Sturmian bounds for Li₈H₈³¹⁺ as an octagonal antiprism

Nuclei 1–8 (charge 1) are at height z = 0.2, 0.65 from the z axis, at azimuths 0°, 45°, …, 315°; nuclei 9–16 (charge 3) are at height z = −0.2, 0.65 from the z axis, at azimuths 22.5°, 67.5°, …, 337.5°. They are held fixed. An electron in ℝ³, at distances r₁, …, r₁₆ from them, has H = −½Δ − 1/r₁ − … − 1/r₈ − 3/r₉ − … − 3/r₁₆ in atomic units. We enclose its ground energy E.

Bounds are rounded outwards (lower ones down, upper ones up), and the ratios Mv/v up for E's lower bound and down for its upper one. Gaps and percentages of −E come from the printed bounds.

The point group C₈v makes the sites within {1–8} and {9–16} equivalent. The table gives the distances Rᵢⱼ, the potential of the other charges Zⱼ, and ⟨H⟩ (rounded up) in each nucleus's own 1s orbital. Distances, overlaps and matrices are shown rounded, but used unrounded.
site | to 1–8 | to 9–16 | Σ Zⱼ/Rᵢⱼ | 1s energy
1 | 0.497 (×2), 0.919 (×2), 1.20 (×2), 1.3 | 0.474 (×2), 0.826 (×2), 1.15 (×2), 1.34 (×2) | 38.3 | −23.7
9 | 0.474 (×2), 0.826 (×2), 1.15 (×2), 1.34 (×2) | 0.497 (×2), 0.919 (×2), 1.20 (×2), 1.3 | 35.8 | −37.9
Site 9 gives E ≤ −37.9, and merging all 32 units of charge gives E ≥ −512.

In the inner product of −½Δ + k²/2, k/rᵢ = Σₙ Pᵢₙ/n, where Pᵢₙ projects on the n² Sturmians of shell n about site i (hydrogen orbitals, all with exponent k). So H ≥ −k²/2 exactly when K = Σ ZᵢPᵢₙ/n is at most k (Birman–Schwinger). Past shell N, replacing 1/n by 1/(N+1) raises K and gives a lower bound on E, while replacing it by 0 gives an upper bound. As Σₙ Pᵢₙ = 1, either leaves a finite matrix.

For N = 1, K ≤ 16 + ½Σ ZᵢPᵢ₁, and that sum's nonzero eigenvalues are those of Mᵢⱼ = S(Rᵢⱼ)Zⱼ, with the overlap S(R) = (1+kR)e^(−kR). For a positive v, the top one lies between the least and greatest (Mv)ᵢ/vᵢ (Collatz–Wielandt). At k = 17.7, S(0.474) = 0.0021, S(0.497) = 0.0015 and the rest are under 0.0005. With v = 1 the greatest ratio is 3.014. So K ≤ 16 + 3.014/2 ≤ 17.7, and E ≥ −156.645.
For the upper bound, K ≥ Σ ZᵢPᵢ₁. At k = 5.3, S(0.474) = 0.285, S(0.497) = 0.260, S(0.826) = 0.068, S(0.919) = 0.045, S(1.15) = 0.016, S(1.20) = 0.013, S(1.3) = 0.0080 and S(1.34) = 0.0068. Here are M, with its columns summed over equivalent sites, and a v:
M | 1–8 | 9–16 | v | Mv/v
1 | 1.644 | 2.253 | 1 | 6.149
9 | 0.751 | 4.932 | 2 | 5.307
So K reaches 5.307 ≥ 5.3, and E ≤ −14.045.

More shells, with k tuned, give these bounds in interval arithmetic. Only functions invariant under C₈v are needed, as the ground state is positive.
N | functions | tail 32/(N+1) | lower | upper | gap/(−E) | time
1 | 2 | 16 | −154 | −14 | 315% | 20 ms
2 | 8 | 32/3 | −81.1 | −22.0 | 133% | 10 ms
3 | 20 | 8 | −57.0 | −29.2 | 63% | 20 ms
4 | 40 | 32/5 | −48.8 | −35.6 | 30% | 20 ms
6 | 112 | 32/7 | −45.0 | −42.6 | 5.4% | 30 ms
8 | 240 | 32/9 | −44.62 | −44.20 | 0.94% | 70 ms
12 | 728 | 32/13 | −44.525 | −44.439 | 0.19% | 0.6 s
16 | 1632 | 32/17 | −44.506 | −44.468 | 0.085% | 2.9 s
17 | 1938 | 16/9 | −44.504 | −44.471 | 0.074% | 4.2 s
From N = 8 to 17 the gap falls like N^−3.4. The upper bound passes site 9's −37.9 by N = 6. An uncertified Ritz calculation in 588 Gaussians gives −44.489.

A cut only misprices the weight beyond it. Here, uncertified, are the N = 17 trial state's weights ⟨Pᵢₙ⟩ in percent, the Gaussians' ⟨1/rᵢ⟩ = −∂E/∂Zᵢ, and the same derivative of the N = 2 lower bound.
site | n=1 | 2 | 3 | 4 | 5 | 6 | n>6 | ⟨1/rᵢ⟩ | at N=2
1 | 1.7 | 8.4 | 18.0 | 21.0 | 18.9 | 16.0 | 16.0 | 1.36 | 4.12
9 | 6.2 | 12.6 | 17.7 | 19.2 | 17.6 | 14.0 | 12.7 | 1.63 | 5.16
So ⟨−½Δ⟩ ≈ −44.49 + 8×1.36 + 24×1.63 ≈ 5.5. Cutting only some sites from 12 shells to 2 drops the lower bound from −44.53 to −64.25 for {9–16} (44% of −E) and −49.71 for {1–8} (12%).

Multiplying every length by t, at N = 12, with the nuclear repulsion U ≥ 582.2/t:
t | E | gap/(−E) | E + U at least
0.25 | [−138.594, −138.565] | 0.021% | 2190
0.5 | [−80.415, −80.373] | 0.052% | 1083
0.75 | [−57.130, −57.070] | 0.11% | 719
1 | [−44.525, −44.439] | 0.19% | 537
1.25 | [−36.62, −36.49] | 0.36% | 429
1.5 | [−31.21, −31.02] | 0.61% | 356
2 | [−24.33, −23.95] | 1.6% | 266
E rises with t (Lieb–Simon), so each row's lower bound holds out to the next, starting from −512 at t = 0. That keeps E + U above Li²⁺'s −4.5 for all t ≤ 2.